Bosons with density-assisted hopping on the rhombic chain at filling 1

Each site of the infinite rhombic chain (each hub A is linked to the next through two B sites in parallel) holds any number of bosons, n = b†b. An A site (1/3 of all) has 4 neighbours, and a B site has 2 neighbours.
H = −Σ_⟨ij⟩ K_ij + Σ u_i, with K_ij = b_i†b_j + (2/3)b_i†(n_i + n_j)b_j + h.c. and u = 10n(n − 1).
Bound e, the lowest energy per site at mean density ⟨n⟩ = 1.

Bounds and percentage ranges are rounded outwards (lower ends down, upper ends up), and the tail's coefficients down. Gaps and other percentages come from the printed numbers.

Anderson's bound writes H as a sum of overlapping cluster Hamiltonians h, each at least its lowest level. A chemical potential handles the density: replacing u by v = u − 7.9n shifts e by −7.9. Each h conserves N = Σ n, so small N can be diagonalized (levels at or near the minimum are rounded down, to certified floors). For the tail of large N, h is bounded by a sum of one-site floors, since K_ij ≤ κ_i + κ_j with κ = (1/3)n + (4/3)n².
A bond, from A to B, has h = −K₁₂ + ¼v₁ + ½v₂. On |0, 2⟩, |1, 1⟩, |2, 0⟩ it is [2.1, −(5/3)√2, 0; −(5/3)√2, −5.925, −(5/3)√2; 0, −(5/3)√2, 1.05]. For N = 0…5 the lowest levels are 0, −4.368, −7.1964, −7.177, −5.344, −1.465. For whole n the floor is (7/6)n² − (577/120)n ≥ 5n − 617/30 on A and (11/3)n² − (557/60)n ≥ 5n − 13.9 on B, so h ≥ 5N − 517/15, which is at least −4.4667 from N = 6 on. So e ≥ 7.9 + 4/3 × (−7.1964) ≥ −1.696.

For the star of bonds around an A site, let h be 0.94u − 1.9n at the centre, plus the mean of 1.72u − 1.86n − 3.6K over its 4 neighbours. For N = 0…7 the lowest levels are 0, −3.12, −4.865, −6.111, −6.842, −6.8434, −3.684, 0.797. For whole n the floor is 4.6n² − 12.5n ≥ 4.2n − 15 on the centre and 3.1n² − 5.065n ≥ 4.2n − 6.165 on each of 4 tips, so h ≥ 4.2N − 39.66, which is at least −6.06 from N = 8 on.
For the star of bonds around a B site, let h be 0.14u − 0.94n at the centre, plus the mean of 0.03u + 0.015n − 0.2K over its 2 neighbours. For N = 0…6 the lowest levels are 0, −0.961, −1.048, −1.0976, −1.041, −0.912, −0.706, and none is below −0.420 from there to N = 23. For whole n the floor is (17/15)n² − (361/150)n ≥ 0.15n − 427/300 on the centre and (1/60)n² − 0.17584n ≥ 0.15n − 1.5918 on each of 2 tips, so h ≥ 0.15N − 4.607, which is at least −1.007 from N = 24 on.
The stars add up to H with u replaced by u − 1.87n, so e ≥ 1.87 + 1/3 × (−6.8434) + 2/3 × (−1.0976) ≥ −1.143.

Trial states bound e from above. The best Gutzwiller product of one-site states that was found has probabilities P(0), P(1), … ≈ 0.112, 0.737, 0.143, 0.008, <0.001, … with |⟨b⟩| = 0.81 on A, and 0.100, 0.825, 0.073, 0.002, <0.001, … with |⟨b⟩| = 0.65 on B. From its unrounded amplitudes, on-site energy 2.157 and hopping −2.636 give e ≤ −0.479. Products of clusters of 2 and 1 sites, holding 1/4 of the bonds, give −0.536. A pair gas starts from n = 1 everywhere, with energy 0. Exciting a bond to (|2, 0⟩ + |0, 2⟩)/√2 costs Δ = 20, with matrix element τ = 10/3. Let ψ be the square root of a distribution that excites disjoint bonds with weight y² each, y = 0.15. As ψ ≥ 0 and no off-diagonal element of H is positive, other hops can be dropped, and a bond that is excited with probability w adds at most w(Δ − 2τ/y). The monomer–dimer recursion gives w ≥ 0.02025. With 4/3 bonds per site that adds at most −0.660, so e ≤ −0.660. Matrix-product states of bond dimension 2, 4, 8 and 12 give −0.686, −0.842, −0.897 and −0.899.

In the table, a cluster's bonds first have equal weights within a class, each with its share of its ends. Then each u, n and bond gets its own weight. The chemical potential is optimized for every entry. Sectors up to the listed N (lower for a row's smaller clusters) are certified one by one, on symmetric states, which hold the lowest level by Perron–Frobenius. A double star is a bond and every bond that touches it. 'With all neighbours' adds every adjacent site, and all bonds among them. An asterisk means that the tail's floor is reached, so a higher N could do better. Gaps from the reweighted bounds to −0.899 are relative to T = 2.19, the size of the hopping energy in the matrix-product state.
clusters | sites | N ≤ | states in the largest sector | e ≥ (equal) | e ≥ (reweighted) | gap | seconds
bonds | 2 | 24 | 25 | −1.695 | −1.695 | 36% | 0.08
4-rings | 4 | 12 | 140 | −1.176 | −1.176 | 13% | 0.1
stars | 5, 3 | 32 | 3396 | −1.209 | −1.143* | 11% | 2
double stars | 6 | 28 | 49686 | −1.113 | −1.044* | 6.6% | 25
bonds with all neighbours | 6 | 22 | 24388 | −1.082 | −1.032* | 6.1% | 9

For the bonds with all neighbours, leaving the weights of n, of u or of the bonds unoptimized gives −1.053, −1.078 or −1.065. With all weights free, also making equivalent sites agree on every P(n) up to n = 4 gives −1.028. Thus −1.028 ≤ e ≤ −0.899, and the Gutzwiller bound is too high by 19% to 26% of T.

With the hopping scaled by s, using reweighted stars:
s | e ≥ | Gutzwiller e ≤ | its largest |⟨b⟩|
1/4 | −0.053 | 0.000 | 0
1/2 | −0.238 | 0.000 | 0
3/4 | −0.595 | −0.028 | 0.47
5/4 | −1.880 (limited by the tail) | −1.286 | 0.93
As e is concave in s, the true hopping energy at s = 1 is at least (−1.88 + 0.899)/0.25 = −3.924 and at most (−0.899 + 0.238)/0.5 = −1.322.